Three lower bounds compared for a quadratic-plus-quartic potential in two dimensions

(a) A particle in two dimensions has H = −∇² + V with V = 4r⁴ − r²/4 (ħ²/2m = 1). E₀ is its lowest energy. Bound E₀ by a solvable potential, by a factorization and by Temple's inequality.
(b) As in (a), with V = 4r⁴ − r².

Bounds are rounded outwards (lower ones down, upper ones up). Gaps, percentages and ratios of misses come from the rounded numbers as printed.

(a) The ground state has no node, so work among radial states. Here ∇²ψ = ψ″ + ψ′/r, with weight r.

The harmonic potential V₀ = 4r² has levels eₙ = 2(4n + 2). Since
  V − V₀ + 7/6 = 4r⁴ − 17r²/4 + 7/6 = 4(r² − 17/32)² + 29/768 ≥ 0
min–max gives E₀ ≥ 4 − 7/6 = 17/6.

For real W(r), integrating ‖ψ′ + Wψ‖² by parts gives H = A†A + U, with A = d/dr + W and U = V + div W − W², where div W = W′ + W/r (it is enough to treat ψ that vanish near r = 0). As A†A ≥ 0, E₀ ≥ inf U, and a number lies under U if the difference can be written with no negative term. With W = kr² + br + a, U = (4 − k²)r⁴ − 2bkr³ − (2ak + b² + 1/4)r² + (3k − 2ab)r + 2b − a² + a/r, and inf U is largest near a = 0.127, b = 1.16 and k = 1.24. For W = 9r²/8 + 5r/4 + 3/32,
  div W = 27r/8 + 5/2 + 3/(32r) and W² = 81r⁴/64 + 45r³/16 + 227r²/128 + 15r/64 + 9/1024
  U = 175r⁴/64 − 45r³/16 − 259r²/128 + 201r/64 + 2551/1024 + 3/(32r)
  r(U − 52/15) = 175r⁵/64 − 45r⁴/16 − 259r³/128 + 201r²/64 − 14983r/15360 + 3/32 = (r − 5/6)²[(r − 1/5)²(175r/64 + 1225/432) + 5r²/1728 + 73r/6912] + (1/8)(r − 1/3)² + 17r/12960 + 17/15552 ≥ 0
so E₀ ≥ 52/15 > 3.466.

Let E₁ be the next level in this sector. The harmonic potential V₀ = 9r² has levels eₙ = 3(4n + 2). Since
  V − V₀ + 43/8 = 4r⁴ − 37r²/4 + 43/8 = 4(r² − 37/32)² + 7/256 ≥ 0
min–max gives E₁ ≥ 18 − 43/8 = 101/8. If E₁ ≥ ρ, then (H − E₀)(H − ρ) ≥ 0, so a state of mean energy η < ρ and variance σ² gives Temple's bounds η − σ²/(ρ − η) ≤ E₀ ≤ η.

For ψ = φ = e^(−5r²/4), (H − 5)ψ = (4r⁴ − 13r²/2)φ. Averaging over the normalized φ², ⟨rⁿ⁺²⟩/⟨rⁿ⟩ = (n + 2)/5, so ⟨r²⟩ = 2/5, ⟨r⁴⟩ = 8/25, ⟨r⁶⟩ = 48/125 and ⟨r⁸⟩ = 384/625. Then
  (ψ, (H − 5)ψ) = ⟨4r⁴ − 13r²/2⟩ = 32/25 − 13/5 = −33/25
  ‖(H − 5)ψ‖² = ⟨16r⁸ − 52r⁶ + 169r⁴/4⟩ = 6144/625 − 2496/125 + 338/25 = 2114/625
so η = 5 − 33/25 = 92/25 and σ² = 2114/625 − (33/25)² = 41/25. Thus E₀ ≥ 92/25 − (41/25)/(101/8 − 92/25) > 3.496.

So 3.496 ≤ E₀ ≤ 3.680, a gap of 5.1% of the zero-point energy (3.62). Numerically (uncertified) E₀ ≈ 3.6188. On the same scale the lower bounds 2.833, 3.466 and 3.496 miss it by 22%, 4.2% and 3.4%, and the upper by 1.7%. Here Temple's inequality comes 0.1528/0.1228 ≈ 1.2 times closer than the factorization.

(b) The harmonic potential V₀ = 4r² has levels eₙ = 2(4n + 2). Since
  V − V₀ + 25/16 = 4r⁴ − 5r² + 25/16 = 4(r² − 5/8)² ≥ 0
min–max gives E₀ ≥ 4 − 25/16 = 39/16.

With W = kr² + br + a, U = (4 − k²)r⁴ − 2bkr³ − (2ak + b² + 1)r² + (3k − 2ab)r + 2b − a² + a/r, and inf U is largest near a = 0.141, b = 0.942 and k = 1.32. For W = 4r²/3 + r + 5/48,
  div W = 4r + 2 + 5/(48r) and W² = 16r⁴/9 + 8r³/3 + 23r²/18 + 5r/24 + 25/2304
  U = 20r⁴/9 − 8r³/3 − 41r²/18 + 91r/24 + 4583/2304 + 5/(48r)
  r(U − 63/20) = 20r⁵/9 − 8r⁴/3 − 41r³/18 + 91r²/24 − 13373r/11520 + 5/48 = (r − 1)²[(r − 1/5)²(20r/9 + 125/48) + r²/16 + r/3840] + 31r³/3840 + 3r²/640 ≥ 0
so E₀ ≥ 63/20 = 3.15.

The harmonic potential V₀ = 9r² has levels eₙ = 3(4n + 2). Since
  V − V₀ + 25/4 = 4r⁴ − 10r² + 25/4 = 4(r² − 5/4)² ≥ 0
min–max gives E₁ ≥ 18 − 25/4 = 47/4.

For ψ = φ = e^(−5r²/4), (H − 5)ψ = (4r⁴ − 29r²/4)φ. Averaging over the normalized φ², ⟨rⁿ⁺²⟩/⟨rⁿ⟩ = (n + 2)/5, so ⟨r²⟩ = 2/5, ⟨r⁴⟩ = 8/25, ⟨r⁶⟩ = 48/125 and ⟨r⁸⟩ = 384/625. Then
  (ψ, (H − 5)ψ) = ⟨4r⁴ − 29r²/4⟩ = 32/25 − 29/10 = −81/50
  ‖(H − 5)ψ‖² = ⟨16r⁸ − 58r⁶ + 841r⁴/16⟩ = 6144/625 − 2784/125 + 841/50 = 5473/1250
so η = 5 − 81/50 = 169/50 and σ² = 5473/1250 − (81/50)² = 877/500. Thus E₀ ≥ 169/50 − (877/500)/(47/4 − 169/50) > 3.170.

So 3.170 ≤ E₀ ≤ 3.380, a gap of 6.3% of the zero-point energy (3.36). Numerically (uncertified) E₀ ≈ 3.2988. On the same scale the lower bounds 2.437, 3.150 and 3.170 miss it by 26%, 4.4% and 3.8%, and the upper by 2.4%. Here Temple's inequality comes 0.1488/0.1288 ≈ 1.2 times closer than the factorization.